Two strictly correlated electrons in a harmonic dot

In the continuous plane, two electrons have the angle-averaged density ρ of oscillator orbitals of unit length. By radial nodes and angular momentum, the occupations are 3/2 in (0, 0) and 1/2 in (0, 1). Pairs at distance d repel with w = 1/d. V is the least mean repulsion of any plan, a joint distribution of the two positions with density ρ.

Bounds on the repulsion are rounded outwards (lower ones down, upper ones up). Gaps come from the printed numbers.

The distance is at most r₁ + r₂, with equality on opposite sides of the centre. Its mean is therefore at most ∫rρ ≈ 1.5·0.8862 + 0.5·1.329 ≈ 1.994, and as w is falling and convex, V ≥ w(∫rρ) ≥ 0.501. Placing the second electron at −r₁ gives V ≤ ∫ρ/(4r) ≤ 0.776. Convexity also makes it best to match small radii with large ones, since swapping partners brings two distances closer together whenever one pair has both larger radii. With N(r) the mean number within r, the optimal plan has N(r₁) = t and N(r₂) = 2 − t, for t uniform in (0, 1). The two radii meet at r = 0.946.

To bound its energy, cut t into K equal slices. Since w is convex, a pair's mean repulsion in a slice is at least w at its mean distance (Jensen), and at most the chord of w there, drawn across all distances that the positions' ranges allow (w at the least, if they are unbounded). For K = 5, with the chords from unrounded radii:
t | inner radius | outer radius | mean distance | repulsion ≥ | ≤
0 to 0.2 | 0 to 0.374 | 1.68 to ∞ | 0.247 + 1.98 | 0.449 | 0.594
0.2 to 0.4 | 0.374 to 0.542 | 1.42 to 1.68 | 0.462 + 1.54 | 0.499 | 0.505
0.4 to 0.6 | 0.542 to 0.683 | 1.24 to 1.42 | 0.6142 + 1.324 | 0.515 | 0.520
0.6 to 0.8 | 0.683 to 0.815 | 1.08 to 1.24 | 0.7497 + 1.158 | 0.524 | 0.528
0.8 to 1 | 0.815 to 0.946 | 0.946 to 1.08 | 0.8804 + 1.014 | 0.527 | 0.531

Averaging over the slices, with the last upper bound standing for V in gap/V:
K | V ≥ | V ≤ | gap/V | time
1 | 0.501 | 1.057 | 110% | <0.01 s
2 | 0.502 | 0.650 | 29% | <0.01 s
5 | 0.5028 | 0.5356 | 6.5% | 0.01 s
20 | 0.5036 | 0.5076 | 0.79% | 0.03 s
100 | 0.50375 | 0.50417 | 0.083% | 0.1 s
500 | 0.503771 | 0.503822 | 0.010% | 0.8 s

The dual certificate is the Kantorovich potential u, with u′(r) = w′(r + f), where f is the partner's radius, and u(∞) = 0. Then u(r₁) + u(r₂) − w(d) is greatest on the plan, where it equals 0.970, so V = ∫ρu − 0.970. Uncertified values:
r | N(r) | f | w(r + f) | u(r) | u(f)
0.082 | 0.010 | 2.496 | 0.388 | 0.960 | 0.398
0.18 | 0.048 | 2.12 | 0.435 | 0.943 | 0.462
0.32 | 0.148 | 1.785 | 0.475 | 0.914 | 0.531
0.46 | 0.296 | 1.54 | 0.500 | 0.880 | 0.589
0.58 | 0.451 | 1.37 | 0.513 | 0.849 | 0.633
0.68 | 0.595 | 1.24 | 0.521 | 0.823 | 0.668
0.78 | 0.746 | 1.12 | 0.526 | 0.795 | 0.700
0.88 | 0.900 | 1.014 | 0.528 | 0.767 | 0.730
0.98 | 1.051 | 0.913 | 0.528 | 0.740 | 0.758
1.2 | 1.356 | 0.713 | 0.523 | 0.679 | 0.814
1.4 | 1.580 | 0.557 | 0.511 | 0.625 | 0.855
1.8 | 1.858 | 0.312 | 0.473 | 0.528 | 0.915